The one-dimensional soft-Coulomb model of H₃

Three electrons on a continuous line repel by w(r) = 1/√(r² + 1), in atomic units. Fixed nuclei of charges 1, 1 and 1 at x = −3, 0 and 3 attract each with v(x) = −1/√((x + 3)² + 1) − 1/√(x² + 1) − 1/√((x − 3)² + 1). E is the lowest doublet, and E′ the second doublet. Nuclear repulsion is not included.

Bounds, including those on v, orbital energies and Onsager's cost, are rounded outwards (lower ones down, upper ones up). Gaps and the percentage recovered come from the printed numbers.

Cutting the line at ±13 with Neumann conditions can only lower E, and v ≥ −0.239 outside. With one, two or three electrons out there, their repulsion dropped and the rest bounded as below, the energy is at least −2.345 − 0.239 = −2.584, −1.398 − 2 × 0.239 = −1.876 or −3 × 0.239 = −0.717. So a lower bound for |x| < 13 holds on the whole line, up to −2.584.

At the nuclei, v(0) = −1/√10 − 1 − 1/√10 = −1.632 and v(3) = −1/√37 − 1/√10 − 1 = −1.481. Inside the cuts, orbitals 1 to 5 have energies of at least −1.398, −1.197, −1.009, −0.684, −0.500. Dropping w gives E ≥ −2 × 1.398 − 1.197 = −3.993.

Onsager: w is positive definite, so the three electrons with countercharges 0.8, 0.9 and 0.8 at −3, 0 and 3 have energy ≥ 0, self-terms included. In place of their repulsion, v becomes −0.2/√((x + 3)² + 1) − 0.1/√(x² + 1) − 0.2/√((x − 3)² + 1), at a cost of ½(3 + 0.8² + 0.9² + 0.8²)w(0) + 1.44w(3) + 0.64w(6) ≤ 3.106. The new levels inside the cuts give E ≥ −2 × 0.198 − 0.128 − 3.106 = −3.630, recovering 32% of w's effect (about 1.13).

A preliminary trial state gives E ≤ −2.86. Bazley's inequality w ≥ P[P(w + c)⁻¹P]⁻¹P − c holds for any projection P and shift c > 0. If P keeps the orbital products with energy under the cutoff −2.86 + 3c, all others stay at or above −2.86, and a finite matrix gives the bound. Projected singly, the pairs in the orbitals (1,1,2), even or odd under exchange, would trade means for harmonic means:
pair | number | ⟨w⟩ | 1/⟨1/(w + 0.02)⟩ − 0.02
(1,1) even | 1 | 0.588 | 0.472
(1,2) odd | 1.5 | 0.440 − 0.126 ≈ 0.314 | 0.270
(1,2) even | 0.5 | 0.440 + 0.126 ≈ 0.566 | 0.458
First order is about −3.993 + 0.588 + 1.5 × 0.314 + 0.5 × 0.566 ≈ −2.651. The cutoff −2.8 keeps 33 doublets and gives −2.871. The best trial state's main configurations in the first eight orbitals have these uncertified weights.
orbitals | energy | in that matrix's lowest state | in the best trial state
(1,1,2) | −2 × 1.398 − 1.197 = −3.993 | 0.6650 | 0.6406
(1,2,3) | −1.398 − 1.197 − 1.009 = −3.604 | 0.2384 | 0.2453
(1,1,4) | −2 × 1.398 − 0.684 = −3.480 | 0.0571 | 0.0612
(2,3,3) | −1.197 − 2 × 1.009 = −3.215 | 0.0174 | 0.0176
(1,3,4) | −1.398 − 1.009 − 0.684 = −3.091 | 0.0132 | 0.0158
(1,2,5) | −1.398 − 1.197 − 0.500 = −3.095 | 0.0066 | 0.0076
(3,3,4) | −2 × 1.009 − 0.684 = −2.702 | left out | 0.0025
all others | – | 0.0023 | 0.0094

Rayleigh–Ritz with walls at ±13 gives upper bounds, and gaps are relative to w's effect, 1.13.
c | cutoff | Neumann states | lower | upper | gap | time
0.02 | −2.8 | 33 | −2.871 | −2.851 | 1.8% | 30 ms
0.2 | −2.26 | 95 | −2.8649 | −2.8611 | 0.34% | 40 ms
0.5 | −1.36 | 342 | −2.86317 | −2.86224 | 0.082% | 90 ms
1 | 0.14 | 1177 | −2.86268 | −2.86245 | 0.020% | 0.69 s
So −2.86268 ≤ E ≤ −2.86245. The trial state has ⟨Σw⟩ ≈ 0.952 and largest natural occupations 1.797, 0.998, 0.192, 0.009, with 1.01, 0.98 and 1.01 electrons nearest to x = −3, 0 and 3.

The same method encloses the other state.
state | bound without w (inside the cuts) | main orbitals and weight | lower | upper | minus E
second doublet | −3.805 | (1,2,2), 52% | −2.79064 | −2.79038 | [0.07181, 0.07230]

Moving the three nuclei gives:
spacings | nuclear repulsion | that plus E | E′ − E
2, 2 | 2w(2) + w(4) = 1.1370 | [−2.1185, −2.1171] | [0.1752, 0.1783]
2.5, 2.5 | 2w(2.5) + w(5) = 0.9389 | [−2.09800, −2.09718] | [0.11578, 0.11770]
3, 3 | 2w(3) + w(6) = 0.796855 | [−2.06583, −2.06559] | [0.07181, 0.07230]
3.5, 3.5 | 2w(3.5) + w(7) = 0.6909 | [−2.03924, −2.03873] | [0.04009, 0.04130]
4.5, 4.5 | 2w(4.5) + w(9) = 0.5443 | [−2.01328, −2.01316] | [0.00983, 0.01016]
The total rises at each step outwards.